Delsarte–Yudin bounds for 30 particles on the sphere S² with the inverse-cube repulsion 1/r³

N = 30 classical particles lie on the unit sphere in ℝ³, and r is the chord between two. The energy E sums 1/r³ over all 435 pairs, and E₀ is its minimum.

Bounds are rounded outwards (lower ones down, upper ones up). Gaps come from the printed bounds.

With t = x·y = 1 − r²/2, a pair has f(t) = 1/(2 − 2t)^(3/2). The zonal polynomials of S² are P₁ = t, P₂ = (3t² − 1)/2, P₃ = (5t³ − 3t)/2, P₄ = (35t⁴ − 30t² + 3)/8, P₅ = (63t⁵ − 70t³ + 15t)/8, P₆ = (231t⁶ − 315t⁴ + 105t² − 5)/16, P₇ = (429t⁷ − 693t⁵ + 315t³ − 35t)/16, … By the addition theorem, each structure factor S_k = 1 + (1/15) Σ_pairs P_k(t) is a sum of squares. For h = Σ c_k P_k,
E = 450 c₀ − 15 h(1) + Σ_pairs (f − h) + 15 Σ_(k≥1) c_k S_k,
so E₀ ≥ 450 c₀ − 15 h(1) if h ≤ f and c₁, c₂, … ≥ 0.

Where should h touch f? The uniform moments are ⟨t^j⟩ = 0, 1/3, 0, 1/5, 0, 1/7, 0, 1/9, 0, … If S₁ to S_m vanished, a particle's 29 partners would have Σ t^j = 30⟨t^j⟩ − 1 = −1, 9, −1, 5, −1, 23/7, −1, 7/3, −1, … up to j = m. Rule m, the Gauss or Radau quadrature for these sums, puts w partners at each root t of a polynomial. As f's derivatives are nonnegative, its Hermite interpolant there is an h ≤ f. Each has c_k ≥ 0, and proves E₀ ≥ 15 Σ w f. The last column is the rule's own 1 + Σ w P_(m+1)(t), which no real configuration can make negative. All entries are calculated from the unrounded t and w.
m | polynomial | t (w) | f(t) | lower bound | S_(m+1)
1 | 29t + 1 | −1/29 (29) | 0.3360 | 146 | −13
2 | (t + 1)(7t − 2) | −1 (7.22), 2/7 (21.78) | 0.1250, 0.5857 | 204 | −14
3 | 13t² + t − 4 | −0.594 (14.4), 0.518 (14.6) | 0.1756, 1.055 | 269 | −9.4
4 | (t + 1)(10t² − 3t − 2) | −1 (3.18), −0.322 (14.7), 0.622 (11.12) | 0.1250, 0.2327, 1.519 | 310.6 | −9.5
5 | 35t³ + 5t² − 19t − 1 | −0.787 (7.89), −0.052 (12.68), 0.696 (8.43) | 0.1480, 0.3276, 2.110 | 346.5 | −6.6
6 | (t + 1)(21t³ − 5t² − 9t + 1) | −1 (1.75), −0.603 (9.23), 0.108 (11.03), 0.734 (6.99) | 0.1250, 0.1742, 0.4194, 2.573 | 366.6 | −5.8
7 | 49t⁴ + 14t³ − 36t² − 6t + 3 | −0.874 (4.73), −0.400 (8.95), 0.231 (9.29), 0.757 (6.03) | 0.1378, 0.2135, 0.5246, 2.954 | 378.76 | −3.1
8 | (t + 1)(21t⁴ − 14t² + 1) | −1 (1), −0.765 (5.68), −0.285 (8.32), 0.285 (8.32), 0.765 (5.68) | 0.1250, 0.1508, 0.2427, 0.5851, 3.105 | 382.42 | 0
The rule for m = 9 is the same. Rule 8 has S₁₀ = 9.5, S₁₁ = 0, S₁₂ = −1.7, S₁₃ = 0, S₁₄ = 0.80.

For an explicit h of degree 6, round the nodes to −1, −0.6, −0.6, 0.1, 0.1, 0.7, 0.7 (doubled where h is tangent). Calculated unrounded and shown to 3 decimals, f's divided differences are
order 0: 0.125, 0.175, 0.175, 0.414, 0.414, 2.152, 2.152
order 1: 0.124, 0.164, 0.342, 0.69, 2.896, 10.758
order 2: 0.099, 0.255, 0.497, 3.676, 13.104
order 3: 0.142, 0.347, 2.445, 15.713
order 4: 0.187, 1.614, 10.206
order 5: 0.84, 6.609
order 6: 3.393
h = 0.125 + 0.124(t + 1) + 0.099(t + 1)(t + 0.6) + 0.142(t + 1)(t + 0.6)² + 0.187(t + 1)(t + 0.6)²(t − 0.1) + 0.84(t + 1)(t + 0.6)²(t − 0.1)² + 3.393(t + 1)(t + 0.6)²(t − 0.1)²(t − 0.7)
= 0.347 + 0.64t + 0.361t² − 0.964t³ + 0.95t⁴ + 5.251t⁵ + 3.393t⁶
= 1.143 + 2.312 P₁ + 2.4 P₂ + 1.948 P₃ + 1.275 P₄ + 0.667 P₅ + 0.235 P₆.
Here f − h = (t + 1)(t + 0.6)²(t − 0.1)²(t − 0.7)² f⁽⁷⁾(ξ)/5040 ≥ 0, h(1) = 9.98 and E₀ ≥ 364.

Rule 8 violates S₁₂ ≥ 0. Linear programs go further, with h ≤ f proved in interval arithmetic.
degree | k > 8 held at S_k ≈ 0 | nearest shells t (w) with w ≥ 0.01, uncertified | lower bound | next S_k ≤ −0.002 (k ≤ 26) | seconds
12 | 12 | −0.196 (4.76), 0.295 (8.04), 0.766 (5.64) | 382.72 | S₁₃ = −1.4 | 0.09
13 | 11, 12, 13 | −0.045 (2.26), 0.304 (7.63), 0.766 (5.61) | 382.89 | S₁₄ = −1.5 | 0.08
14 | 11, 12, 13, 14 | 0.09 (2.49), 0.321 (6.68), 0.767 (5.58) | 383.08 | S₁₅ = −1.4 | 0.1
15 | 11, 12, 13, 14, 15 | 0.177 (3.8), 0.347 (5.03), 0.767 (5.55) | 383.22 | S₁₉ = −0.65 | 0.1
26 | 11, 12, 13, 14, 15, 19, 22, 23, 24 | 0.19 (4.09), 0.352 (4.66), 0.767 (5.55) | 383.24 | – | 0.1

The best of 1000 numerical descents has, numerically, the point group D2, 8 kinds of site and the Delaunay coordinations 5 (×12), 6 (×18), with t from −1 to 0.798. Its verified energy gives 383.24 ≤ E₀ ≤ 386.41. Relative to the upper bound, the gap is 62% at degree 1, 47% at 2, 30% at 3, 20% at 4, 10% at 5, 5.1% at 6, 2.0% at 7, 1.0% at 8, 0.95% at 12, 0.91% at 13, 0.86% at 14, 0.83% at 15 and 0.82% at 26.

Of the remaining gap of 3.17, Σ (f − h) supplies 54.1% (all shares are uncertified, and from unrounded values). Here the trial's pairs are assigned to the relaxed optimum's nearest shell in t, for the first 7 of 10:
r | partners, relaxed | partners, trial | share of gap
0.682 | 5.55 | 5.6 | 47.6%
1.138 | 4.66 | 4 | 4.5%
1.272 | 4.09 | 4.4 | 0.2%
1.492 | 0.15 | 2 | 0.1%
1.595 | 6.43 | 3.73 | under 0.1%
1.707 | 1.90 | 3.2 | 0.1%
1.847 | 0.81 | 1.87 | under 0.1%
The S_k supply 45.9%, with 13.2% from those that the next table leaves out. Forbidding P_k at degree 26 adds the last column to the relative gap. A 0 means zero within the solvers' tolerance.
k | c_k | relaxed S_k | trial S_k | share of gap | loss
1 | 2.90 | 0 | 0 | 0% | 81%
2 | 3.25 | 0 | 0.0010 | 1.5% | 57%
6 | 0.822 | 0 | 0.019 | 7.5% | 7.7%
7 | 0.358 | 0 | 0.0028 | 0.5% | 3.6%
8 | 0.0992 | 0 | 0.12 | 5.5% | 0.75%
9 | 0 | 0.89 | 2.0 | 0% | 0
10 | 0 | 7.7 | 5.1 | 0% | 0
11 | 0.0259 | 0 | 0.80 | 9.8% | 0.040%
12 | 0.0441 | 0 | 0.38 | 7.9% | 0.086%

No slack term can exceed the gap, so a ground state has every r ≥ 0.45 (by interval bounds on the last f − h; the trial's least is 0.636) and S₁ ≤ 3.17/(15c₁) ≤ 0.073, or |Σx| ≤ 1.5.